Classical Heisenberg spins on the honeycomb lattice, with J₁, J₂, J₃, J₄ and J₅

The infinite honeycomb lattice consists of the integer points (x, y) with x − y not divisible by 3, with metric R² = x² + xy + y². Each site has a classical unit vector S in three dimensions, and H = Σ J Sᵢ·Sⱼ, counting each pair once, with couplings labelled by symmetry class.

class | R² | example | pairs per site
1 | 1 | (1,0) to (0,1) | 3/2
2 | 3 | (2,0) to (0,1) | 3
3 | 4 | (−1,0) to (1,0) | 3/2
4 | 7 | (−2,0) to (0,1) | 3
5 | 9 | (−2,0) to (1,0) | 3

Bound the ground-state energy per site, E₀, for (J₁, J₂, J₃, J₄, J₅) = (−3, 3, 1, 1, −2), (−10, 5, −2, −2, 1), (6, 2, −4, 1, −1) and (20, 18, 3, 7, 2).

Decimal bounds are rounded outwards (lower ones down, upper ones up). The field that saturates the spins is rounded up, and gaps come from the printed bounds.

The Luttinger–Tisza method relaxes |S| = 1 on every site to ⟨|S|²⟩ = 1 on average. The energy is then a quadratic form in Fourier modes, so E₀ ≥ min λ(k), where λ is the lowest eigenvalue of Λ = ½ Σ J e^(ik·r), summed over the separations r from one sublattice to another. Here k·r = ux + vy, and the sublattices are those of (0,1) and (1,0). The nonzero upper entries are
Λ₁₁ = Λ₂₂ = J₂(cos(2u−v) + cos(u+v) + cos(u−2v)) + J₅(cos 3u + cos(3u−3v) + cos 3v)
Λ₁₂ = (1/2)J₁(e^(i(u−v)) + e^(iv) + e^(−iu)) + (1/2)J₃(e^(2iu) + e^(−2iv) + e^(i(−2u+2v))) + (1/2)J₄(e^(i(3u−2v)) + e^(i(2u−3v)) + e^(i(u+2v)) + e^(i(−u+3v)) + e^(i(−2u−v)) + e^(i(−3u+v)))

Symmetric points of the zone, with some exact eigenvalues, are:
k₁ = (0°, 0°): (6J₂ + 6J₅ − 3J₁ − 3J₃ − 6J₄)/2, (3J₁ + 6J₂ + 3J₃ + 6J₄ + 6J₅)/2
k₂ = (120°, 0°): (6J₅ − 3J₂)/2 (×2)
k₃ = (120°, 60°): (J₁ − 2J₂ − 3J₃ + 2J₄ − 2J₅)/2, (3J₃ − J₁ − 2J₂ − 2J₄ − 2J₅)/2

For (−3, 3, 1, 1, −2), in terms of each class's mean C = ⟨Sᵢ·Sⱼ⟩, the energy per site is E = −(9/2)C₁ + 9C₂ + (3/2)C₃ + 3C₄ − 6C₅ ≥ −24. A squared sum of the spins a, b, c, … of a cluster is never negative, and averaging it over the cluster's symmetry images constrains these means. Brackets give the classes of its pairs. Elaborate squares can do better than simple ones, but are listed only where they match the best bound from λ.
On the regular hexagon a (1,0), b (2,0), c (0,1), d (2,1), e (0,2), f (1,2) [ab, ac, bd, ce, df, ef in class 1; ad, ae, bc, bf, cf, de in 2; af, be, cd in 3], ⟨|a − b − c + d + e − f|²⟩ = 6 − 12C₁ + 12C₂ − 6C₃, so L₁ = 1 − 2C₁ + 2C₂ − C₃ ≥ 0.
On the equilateral triangle a (2,0), b (0,1), c (1,2) [all pairs in class 2], ⟨|a + b + c|²⟩ = 3 + 6C₂, so L₂ = 1 + 2C₂ ≥ 0.
On a (1,−1), b (1,0), c (2,0), d (−1,1), e (0,1), f (0,2) [ab, bc, be, de, ef in 1; ac, ae, bd, bf, ce, df in 2; ad, cf in 3; af, cd in 4], ⟨|a + b + c + d + e + f|²⟩ = 6 + 10C₁ + 12C₂ + 4C₃ + 4C₄, so L₃ = 3 + 5C₁ + 6C₂ + 2C₃ + 2C₄ ≥ 0.
On a (0,1), b (3,1), c (0,2), d (0,4) [ac in 1; cd in 3; bc in 4; ab, ad, bd in 5], L₄ = ⟨|b + c + d − 2a|²⟩ = 7 − 4C₁ + 2C₃ + 2C₄ − 6C₅ ≥ 0. So E + 23/2 = (3/2)L₁ + (3/2)L₂ + (1/2)L₃ + L₄ ≥ 0.
In floating point, λ = 3, −21/2, −3 at the symmetric points. The least found is −10.8380, at k = (112.6°, 0°). A grid of N steps along each reciprocal period misses at most B(2π/N)²/8, where B sums bounds on Λ's second derivatives in those phases. With B = 50, the grids N = 8, 64, 8192 (refined only where needed, in interval arithmetic) have the least λ = −10.1924, −10.8379, −10.83796, and so prove E₀ ≥ −14.1, −10.899, −10.8380.
Coplanar spins at azimuth k·r + φ on the site at r (one φ for each sublattice), with k = (112.6°, 0°), φ = (0°, 0°), all at polar angle 90° (as whenever none is given), have C = (0.07714, −0.49107, −0.13642, −0.05435, 0.95058) and E ≤ −10.8379. So −10.8380 ≤ E₀ ≤ −10.8379. Relative to the size of the upper bound, the gaps were 121% (bonds), 6.1% (squares) and 0.00092% (Luttinger–Tisza, all from the grid and rounding). The lower bound used only ⟨|S|²⟩ = 1, so it holds for every mode. The uniform mode has eigenvalue 3, so at magnetization M, E ≥ −10.8380 + 13.838M², and a field h ≥ 27.68, which adds −hM, saturates the spins.

For (−10, 5, −2, −2, 1), E = −15C₁ + 15C₂ − 3C₃ − 6C₄ + 3C₅ ≥ −42.
On the centred triangle a (−1,0), b (2,0), c (0,1), d (−1,3) [ac, bc, cd in 2; ab, ad, bd in 5], ⟨|a + b + c + d|²⟩ = 4 + 6C₂ + 6C₅, so L₅ = 2 + 3C₂ + 3C₅ ≥ 0.
On a (1,−1), b (−1,0), c (2,0), d (0,1), e (0,2) [de in 1; ab, ac, ad, bd, cd in 2; ce in 3; ae, be in 4; bc in 5], ⟨|2a + 2b + c + 2d − e|²⟩ = 14 − 4C₁ + 32C₂ − 2C₃ − 8C₄ + 4C₅, so L₆ = 7 − 2C₁ + 16C₂ − C₃ − 4C₄ + 2C₅ ≥ 0.
On a (1,0), b (2,0), c (0,1), d (3,1), e (0,2), f (1,3) [ab, ac, ce in 1; ae, bc, bd, ef in 2; be, df in 3; ad, bf, cf, de in 4; af, cd in 5], ⟨|2a − b − 2c − d + e + f|²⟩ = 12 − 16C₁ + 12C₂ − 4C₃ − 12C₄ + 8C₅, so L₇ = 3 − 4C₁ + 3C₂ − C₃ − 3C₄ + 2C₅ ≥ 0.
On the sites of L₃, ⟨|2b + d + f − a − c − 2e|²⟩ = 12 − 24C₁ + 20C₂ − 4C₃ − 4C₄, so L₈ = 3 − 6C₁ + 5C₂ − C₃ − C₄ ≥ 0. So E + 10 = (1/14)L₅ + (3/16)L₆ + (135/112)L₇ + (183/112)L₈ + (3/112)(1 + C₃) ≥ 0.
Here λ = −6, −9/2, −10 at the symmetric points. The least found is −10, at k₃.
Collinear spins with k = (120°, 60°), φ = (0°, −60°) have C = (1/3, −1/3, −1, 1/3, −1/3) and E = −10. So E₀ = −10. The gaps were 320% (bonds) and 0 (squares).

For (6, 2, −4, 1, −1), E = 9C₁ + 6C₂ − 6C₃ + 3C₄ − 3C₅ ≥ −27.
On a (−1,0), b (1,0), c (2,0), d (0,2) [bc in 1; bd in 2; ab, cd in 3; ad in 4; ac in 5], ⟨|b + c − a − d|²⟩ = 4 + 2C₁ − 2C₂ − 4C₃ + 2C₄ − 2C₅, so L₉ = 2 + C₁ − C₂ − 2C₃ + C₄ − C₅ ≥ 0.
On a (1,0), b (0,1), c (2,1), d (3,1), e (0,2) [ab, be, cd in 1; ac, ae, ce in 2; bc in 3; ad, de in 4; bd in 5], ⟨|a − b + 2c + d + e|²⟩ = 8 + 10C₂ − 4C₃ + 4C₄ − 2C₅, so L₁₀ = 4 + 5C₂ − 2C₃ + 2C₄ − C₅ ≥ 0.
On a (1,−1), b (−1,0), c (1,0), d (2,0), e (0,1) [ac, cd, ce in 1; ab, ad, ae, be, de in 2; bc in 3; bd in 5], ⟨|2a − b + 3c + 2d + 2e|²⟩ = 22 + 36C₁ + 16C₂ − 6C₃ − 4C₅, so L₁₁ = 11 + 18C₁ + 8C₂ − 3C₃ − 2C₅ ≥ 0. So E + 11 = (1/64)L₅ + (45/32)L₉ + (51/64)L₁₀ + (27/64)L₁₁ + (21/64)(1 − C₃) ≥ 0.
Here λ = −3, −6, −11 at the symmetric points. The least found is −11, at k₃.
Collinear spins with k = (−60°, 60°), φ = (0°, 120°) have C = (−1/3, −1/3, 1, −1/3, −1/3) and E = −11. So E₀ = −11. The gaps were 145% (bonds) and 0 (squares).

For (20, 18, 3, 7, 2), E = 30C₁ + 54C₂ + (9/2)C₃ + 21C₄ + 6C₅ ≥ −231/2.
On the sites of L₆, ⟨|2a + 2b + c + 2d + e|²⟩ = 14 + 4C₁ + 32C₂ + 2C₃ + 8C₄ + 4C₅, so L₁₂ = 7 + 2C₁ + 16C₂ + C₃ + 4C₄ + 2C₅ ≥ 0.
On the sites of L₁₀, ⟨|2a + b + c + 2d + 2e|²⟩ = 14 + 12C₁ + 16C₂ + 2C₃ + 16C₄ + 4C₅, so L₁₃ = 7 + 6C₁ + 8C₂ + C₃ + 8C₄ + 2C₅ ≥ 0.
On the sites of L₁₁, ⟨|2a + b + c + 2d + 2e|²⟩ = 14 + 12C₁ + 32C₂ + 2C₃ + 4C₅, so L₁₄ = 7 + 6C₁ + 16C₂ + C₃ + 2C₅ ≥ 0.
On a (0,−1), b (1,0), c (2,0), d (−1,1), e (0,1) [bc, be, de in 1; ab, ad, bd, ce in 2; ae in 3; ac, cd in 4], ⟨|a + 2b + 2c + 2d + e|²⟩ = 14 + 16C₁ + 20C₂ + 2C₃ + 12C₄, so L₁₅ = 7 + 8C₁ + 10C₂ + C₃ + 6C₄ ≥ 0. So E + 65/2 = (1/18)L₁₀ + (5/24)L₁₂ + (95/72)L₁₃ + (3/2)L₁₄ + (19/12)L₁₅ ≥ 0.
Here λ = 9/2, −21, −65/2 at the symmetric points. The least found is −65/2, at k₃.
Collinear spins with k = (180°, 0°), φ = (0°, 0°) have C = (−1/3, −1/3, 1, −1/3, −1/3) and E = −65/2. So E₀ = −65/2. The gaps were 255% (bonds) and 0 (squares).